Where Temple's bound loses for ¹A₁, ³A₁ and ³E in two electrons on charges 1, 1/2, 1, 1 and 1 (trigonal bipyramid, R = 2 bohr)

Two electrons move in the continuum around fixed point charges: X(1) and X(2) are the poles of a trigonal bipyramid with every edge R, and X(3), X(4) and X(5) go round its equator, where R = 2. In atomic units Ĥ = h₁ + h₂ + 1/r₁₂, with h = −∇²/2 − 1/r_X(1) − (1/2)/r_X(2) − 1/r_X(3) − 1/r_X(4) − 1/r_X(5). Energies omit the Coulomb energy among the centres, 3·(1/2)/2 + 6·1/2 + (1/2)/3.266 ≈ 3.903. The point group is C3v, with X(1) at (0, 0, 1.45), X(2) at (0, 0, −1.81) and X(3) at (1.15, 0, −0.18) and the others placed by symmetry. In each of the sectors ¹A₁ (totally symmetric), ³A₁ and ³E (transforming like x), the levels are E₀ ≤ E₁ ≤ …, with each multiplet counted once. How is a trial function's residual spread over kinetic energy, and what does weighting it gain?

Bounds are rounded outwards (lower ones and ρ down, upper ones up), and gaps and percentages come from the printed numbers. Gaps, w and w·m are rounded up, and shares of ‖r‖² down.

Certified lower bounds on the levels of h include −2.5883 (1a₁), −1.8319 (2a₁), −1.8091 (1e), −1.2605 (3a₁), −1.1465 (4a₁) and −1.0550 (2e). Their sums bound the levels of Ĥ, as the repulsion is positive. Bazley's projection, 1/r₁₂ ≥ (Q r₁₂ Q)⁻¹ with Q spanned by the pairs of 35 orbitals, restores part of it:

sector | some low configurations without repulsion | Bazley's E₀ ≥ | Bazley's E₁ ≥
¹A₁ | (1a₁)² −5.1766, 1a₁ 2a₁ −4.4202, 1a₁ 3a₁ −3.8488 | −4.5504 | −3.8382
³A₁ | 1a₁ 2a₁ −4.4202, 1a₁ 3a₁ −3.8488, 1a₁ 4a₁ −3.7348 | −3.9823 | −3.4726
³E | 1a₁ 1e −4.3974, 1a₁ 2e −3.6433, 2a₁ 1e −3.6410 | −3.9483 | −3.2791

For a normalized ψ of K symmetrized correlated Gaussians, λ = ⟨Ĥ⟩ is an upper bound and r = (Ĥ − λ)ψ is the residual. If λ < ρ ≤ E₁, then (Ĥ − E₀)(Ĥ − ρ) ≥ 0, which gives Temple's E₀ ≥ λ − ‖r‖²/(ρ − λ). Even with half its kinetic energy, h is certified to stay above −3.1. So with T the electrons' kinetic energy and any s > 0, Ĥ + c ≥ (T + s)/2 for c = 6.2 + s/2. Dividing the product by Ĥ + c discounts the residual's short wavelengths, and gives the weighted bound E₀ ≥ λ − μ(ρ + c)/(ρ − λ) for a certified μ ≥ 2⟨r|(T + s)⁻¹|r⟩. Both norms are rounded up far enough to cover the rounding of λ.

Both norms come from m(t) = ⟨r|exp(−tT)|r⟩, in which kinetic energies above about 1/t are damped: ‖r‖² = m(0), and μ must be at least 2∫exp(−st)m(t)dt over t > 0. That integrand is convex, so trapezoids overestimate it, and any μ ≥ Σ w·m will do. The weight w is exp(−st) times the lengths of the intervals beside t, with 2/s for the unbounded one. Each sector's first table has m for several bases, and that sum for the largest, all rounded up. Its second compares some smaller bases' gaps with their error, estimated by the height δ of their λ above the best one.

¹A₁ has ρ = −3.839, s = 1 and c = 6.7:

t | m, K = 8 | m, K = 32 | m, K = 128 | w | w·m
0 | 0.370 | 0.109 | 0.0228 | 2.00×10⁻⁵ | 4.56×10⁻⁷
2×10⁻⁵ | not computed | not computed | 0.00361 | 0.000100 | 3.61×10⁻⁷
0.0001 | not computed | not computed | 0.00155 | 0.000480 | 7.44×10⁻⁷
0.0005 | not computed | 0.0178 | 0.000586 | 0.00190 | 1.12×10⁻⁶
0.002 | 0.137 | 0.00810 | 0.000198 | 0.00949 | 1.88×10⁻⁶
0.01 | 0.0604 | 0.00320 | 5.85×10⁻⁵ | 0.0476 | 2.79×10⁻⁶
0.05 | 0.0203 | 0.00101 | 1.63×10⁻⁵ | 0.181 | 2.96×10⁻⁶
0.2 | 0.00444 | 0.000235 | 3.54×10⁻⁶ | 0.778 | 2.76×10⁻⁶
1 | 0.000313 | 1.69×10⁻⁵ | 2.55×10⁻⁷ | 1.04 | 2.66×10⁻⁷

The sum is at most 1.34×10⁻⁵. With μ = 1.34×10⁻⁵ and λ = −4.5268084 the gap is 1.34×10⁻⁵·2.861/0.6878084 ≤ 0.0000558, against Temple's 0.0228/0.6878084 ≤ 0.0332. So E₀ ∈ [−4.5268642, −4.5268084].

K | λ | δ | ‖r‖² | μ | Temple gap/δ | weighted gap/δ
2 | −4.469 | 0.0578 | 0.875 | 0.104 | 24 | 8.2
4 | −4.503 | 0.0238 | 0.769 | 0.0492 | 49 | 8.9
8 | −4.5211 | 0.00571 | 0.370 | 0.0125 | 95 | 9.2
16 | −4.5256 | 0.00121 | 0.222 | 0.00299 | 267 | 10
32 | −4.52654 | 0.000268 | 0.109 | 0.000700 | 592 | 11

³A₁ has ρ = −3.473, s = 1 and c = 6.7:

t | m, K = 8 | m, K = 32 | m, K = 128 | w | w·m
0 | 0.492 | 0.139 | 0.0369 | 0.000100 | 3.69×10⁻⁶
0.0001 | not computed | not computed | 0.00325 | 0.000500 | 1.63×10⁻⁶
0.0005 | not computed | 0.0352 | 0.00104 | 0.00190 | 1.98×10⁻⁶
0.002 | 0.255 | 0.0142 | 0.000437 | 0.00949 | 4.15×10⁻⁶
0.01 | 0.113 | 0.00487 | 0.000147 | 0.0476 | 7.00×10⁻⁶
0.05 | 0.0330 | 0.00143 | 3.67×10⁻⁵ | 0.181 | 6.65×10⁻⁶
0.2 | 0.00725 | 0.000305 | 6.14×10⁻⁶ | 0.778 | 4.78×10⁻⁶
1 | 0.000501 | 2.08×10⁻⁵ | 3.71×10⁻⁷ | 1.04 | 3.86×10⁻⁷

The sum is at most 3.03×10⁻⁵. With μ = 3.03×10⁻⁵ and λ = −3.971813 the gap is 3.03×10⁻⁵·3.227/0.498813 ≤ 0.000197, against Temple's 0.0369/0.498813 ≤ 0.0740. So E₀ ∈ [−3.972010, −3.971813].

K | λ | δ | ‖r‖² | μ | Temple gap/δ | weighted gap/δ
1 | −3.834 | 0.138 | 0.896 | 0.211 | 18 | 14
2 | −3.888 | 0.0838 | 0.896 | 0.142 | 26 | 13
4 | −3.940 | 0.0318 | 0.749 | 0.0641 | 50 | 14
16 | −3.9692 | 0.00261 | 0.263 | 0.00587 | 203 | 15
32 | −3.97141 | 0.000403 | 0.139 | 0.00103 | 692 | 17

³E has ρ = −3.28, s = 1 and c = 6.7:

t | m, K = 8 | m, K = 32 | m, K = 128 | w | w·m
0 | 0.360 | 0.117 | 0.0260 | 0.000100 | 2.60×10⁻⁶
0.0001 | not computed | not computed | 0.00240 | 0.000500 | 1.20×10⁻⁶
0.0005 | not computed | 0.0360 | 0.000822 | 0.00190 | 1.57×10⁻⁶
0.002 | 0.127 | 0.0161 | 0.000336 | 0.00949 | 3.19×10⁻⁶
0.01 | 0.0577 | 0.00427 | 0.000135 | 0.0476 | 6.43×10⁻⁶
0.05 | 0.0236 | 0.00112 | 4.67×10⁻⁵ | 0.181 | 8.46×10⁻⁶
0.2 | 0.00639 | 0.000234 | 1.01×10⁻⁵ | 0.778 | 7.86×10⁻⁶
1 | 0.000459 | 1.53×10⁻⁵ | 5.99×10⁻⁷ | 1.04 | 6.23×10⁻⁷

The sum is at most 3.20×10⁻⁵. With μ = 3.20×10⁻⁵ and λ = −3.937774 the gap is 3.20×10⁻⁵·3.42/0.657774 ≤ 0.000167, against Temple's 0.0260/0.657774 ≤ 0.0396. So E₀ ∈ [−3.937941, −3.937774].

K | λ | δ | ‖r‖² | μ | Temple gap/δ | weighted gap/δ
2 | −3.896 | 0.0418 | 0.783 | 0.0708 | 30 | 9.4
4 | −3.919 | 0.0188 | 0.557 | 0.0342 | 46 | 9.7
8 | −3.9307 | 0.00707 | 0.360 | 0.0145 | 78 | 11
16 | −3.9361 | 0.00167 | 0.267 | 0.00394 | 244 | 12
32 | −3.93743 | 0.000344 | 0.117 | 0.000883 | 517 | 13

At most 2.72 m(t) of ‖r‖² can lie at kinetic energies T < 1/t, so the rest lies higher. That share is shown for the largest basis, using a lower bound on its ‖r‖². The table also gives the factors by which the error and the two norms fall as K grows, and the enclosure's width relative to the ionization energy (the ion's ground energy, from a separate trial function, less this level's upper bound: −2.588 + 4.526 = 1.938 for ¹A₁, −2.588 + 3.971 = 1.383 for ³A₁, −2.588 + 3.937 = 1.349 for ³E).

sector | share of ‖r‖² | K | δ falls by | μ by | ‖r‖² by | width | seconds for the largest basis
¹A₁ | 1 − 2.72·0.00155/0.0226 ≥ 81% at T > 10000 | 8 → 32 | 21 | 18 | 3.4 | 0.0029% | 74
³A₁ | 1 − 2.72·0.00325/0.0368 ≥ 75% at T > 10000 | 4 → 32 | 79 | 62 | 5.4 | 0.014% | 74
³E | 1 − 2.72·0.00240/0.0259 ≥ 74% at T > 10000 | 8 → 32 | 21 | 16 | 3.1 | 0.012% | 73